Stability against breakup of a biexciton with hole masses 2 and 1.5 and electron masses 3 and 1

Four point charges move in continuous three-dimensional space, with H = Σ pᵢ²/2mᵢ + Σᵢ<ⱼ qᵢqⱼ/rᵢⱼ and ħ = 1. Particles 1 to 4 have charges −1, +1, +1, −1 and masses 3, 2, 1.5, 1. E is the bottom of the spectrum, at zero total momentum. Labels such as 12 name groups of particles. Is there a bound state, and by how much?

All bounds are rounded outwards (lower ones down, upper ones up), with T and the required −V rounded up. Percentages come from the printed numbers and, except the first trial function's, are rounded down.

By the HVZ theorem the continuum starts at the lowest breakup into two fragments. A trial energy proves binding only against lower bounds on those. A fragment with no attraction counts as 0, and a pair with attraction −g/r and ν = 1/mᵢ + 1/mⱼ has −g²/(2ν). Triples are bounded below by a verified local energy (Barta) or by their pairs. Upper bounds come from Gaussians or from their own breakups. Rounded outwards:
12: g = 1, ν = 5/6, energy −0.6
13: g = 1, ν = 1, energy −0.5
24: g = 1, ν = 1.5, energy [−0.33334, −0.33333]
34: g = 1, ν = 5/3, energy −0.3
123: [−0.60234, −0.60000], not shown to be below its pair 12
124: [−0.60083, −0.60000], not shown to be below its pair 12
134: [−0.50084, −0.50000], not shown to be below its pair 13
234: [−0.34054, −0.33828], at least 1.4% below its pair 24

The breakups are:
fragments | their charges | energy
12 + 34 | 0, 0 | −0.9
13 + 24 | 0, 0 | [−0.83334, −0.83333]
124 + 3 | −1, +1 | [−0.60083, −0.60000]
123 + 4 | +1, −1 | [−0.60234, −0.60000]
134 + 2 | −1, +1 | [−0.50084, −0.50000]
234 + 1 | +1, −1 | [−0.34054, −0.33828]
14 + 23 | −2, +2 | 0
The lowest is 12 + 34.

A first trial function is exp(−Σ aᵢⱼrᵢⱼ²), with a₁₂ = 0.41, a₁₃ = 0.0019, a₂₄ = 8.5×10⁻⁴, a₃₄ = 0.10 and the rest zero. Its kinetic energy is (3/2)Σaν ≈ (3/2)(0.41 × 5/6 + 0.0019 × 1 + 8.5×10⁻⁴ × 1.5 + 0.10 × 5/3) ≈ 0.767. Each ⟨1/r⟩ is √(8/(πΩ)), where Ω is the pair's resistance in a network of conductances aᵢⱼ: Ω₁₂ = 2.436, Ω₁₃ = 364.8, Ω₁₄ = 368.6, Ω₂₃ = 365.8, Ω₂₄ = 369.5, Ω₃₄ = 9.942. The potential energy is −1.022 − 0.08355 + 0.08312 + 0.08343 − 0.08302 − 0.5061 ≈ −1.528. The total, about −0.761, is 15% short of −0.90000.

Sums of such Gaussians, with every aᵢⱼ locally optimized as a random search adds terms, under a growing cap on their widths, give in ball arithmetic the upper bounds U. Margins are relative, and rounded down.
Gaussians | U | margin below −0.90000 | seconds
1 | −0.759 | −15.7% | 0.04
3 | −0.868 | −3.56% | 0.1
8 | −0.894 | −0.667% | 0.4
20 | −0.89906 | −0.105% | 0.9
60 | −0.90509 | 0.565% | 1.9
200 | −0.90597 | 0.663% | 7.2
With one Gaussian, this search didn't improve on the function above.

U first passes −0.90000 with 60 Gaussians. The system is bound, by at least 0.00597. A separate splitting of H into triples gives E ≥ −1.0094, so the binding energy is at most 0.110.

In the last trial state (⟨1/r⟩ is rounded so as to raise the energy, and ⟨r⟩ is uncertified):
pairs | qᵢqⱼ | ⟨1/r⟩ | ⟨r⟩ | ⟨r⟩ of the pair alone
12 | −1 | 1.0687 | 1.51 | 1.25
13 | −1 | 0.44702 | 4.49 | 1.50
14 | +1 | 0.30208 | 4.98 | –
23 | +1 | 0.31899 | 4.82 | –
24 | −1 | 0.35686 | 4.85 | 2.25
34 | −1 | 0.56038 | 2.67 | 2.50
Its potential energy is thus V ≤ −1.8118, and its kinetic energy is found to be T ≤ 0.69390/m₁ + 0.62990/m₂ + 0.25203/m₃ + 0.19173/m₄. For other masses the same state, best dilated, gives E ≤ −V²/(4T). That proves binding if it's below each breakup whose fragments don't have opposite charges, since a 1/r tail binds any that do. For example:
change | T | E ≤ | those breakups ≥ | verdict
m₁ × 0.8 | 0.96383 | −0.8514 | −0.8455 (12 + 34) | bound
m₁ × 1.25 | 0.85974 | −0.9545 | −0.9522 (12 + 34) | bound
m₂ × 0.8 | 0.98474 | −0.8333 | −0.8218 (12 + 34) | bound
m₂ × 1.25 | 0.84301 | −0.9734 | −0.9819 (12 + 34) | undecided
m₃ × 0.8 | 0.94801 | −0.8656 | −0.8728 (12 + 34) | undecided
m₃ × 1.25 | 0.87240 | −0.9406 | −0.9261 (12 + 34) | bound
m₄ × 0.8 | 0.95394 | −0.8602 | −0.8609 (12 + 34) | undecided
m₄ × 1.25 | 0.86766 | −0.9458 | −0.9410 (12 + 34) | bound
At the original masses it's enough that −V ≥ 1.8060 > √(4 × 0.90600 × 0.90000). The repulsions add up to at most 0.6211 and can only raise thresholds, so they could all be 0.93% stronger.

Suppose that only one level of the trial state's symmetry lay below ρ = −0.90000, which isn't proved. With the state's variance of 0.0340 and ρ − U ≥ 0.00597, Temple's inequality would give E ≥ −0.905978 − 0.0340/0.00597 ≥ −6.61, no better than −1.0094. A further calculation, which weights the residual by the inverse kinetic energy (Lehmann and Goerisch), would give −0.9216. Without the hypothesis, this shows only that some level lies between that value and ρ.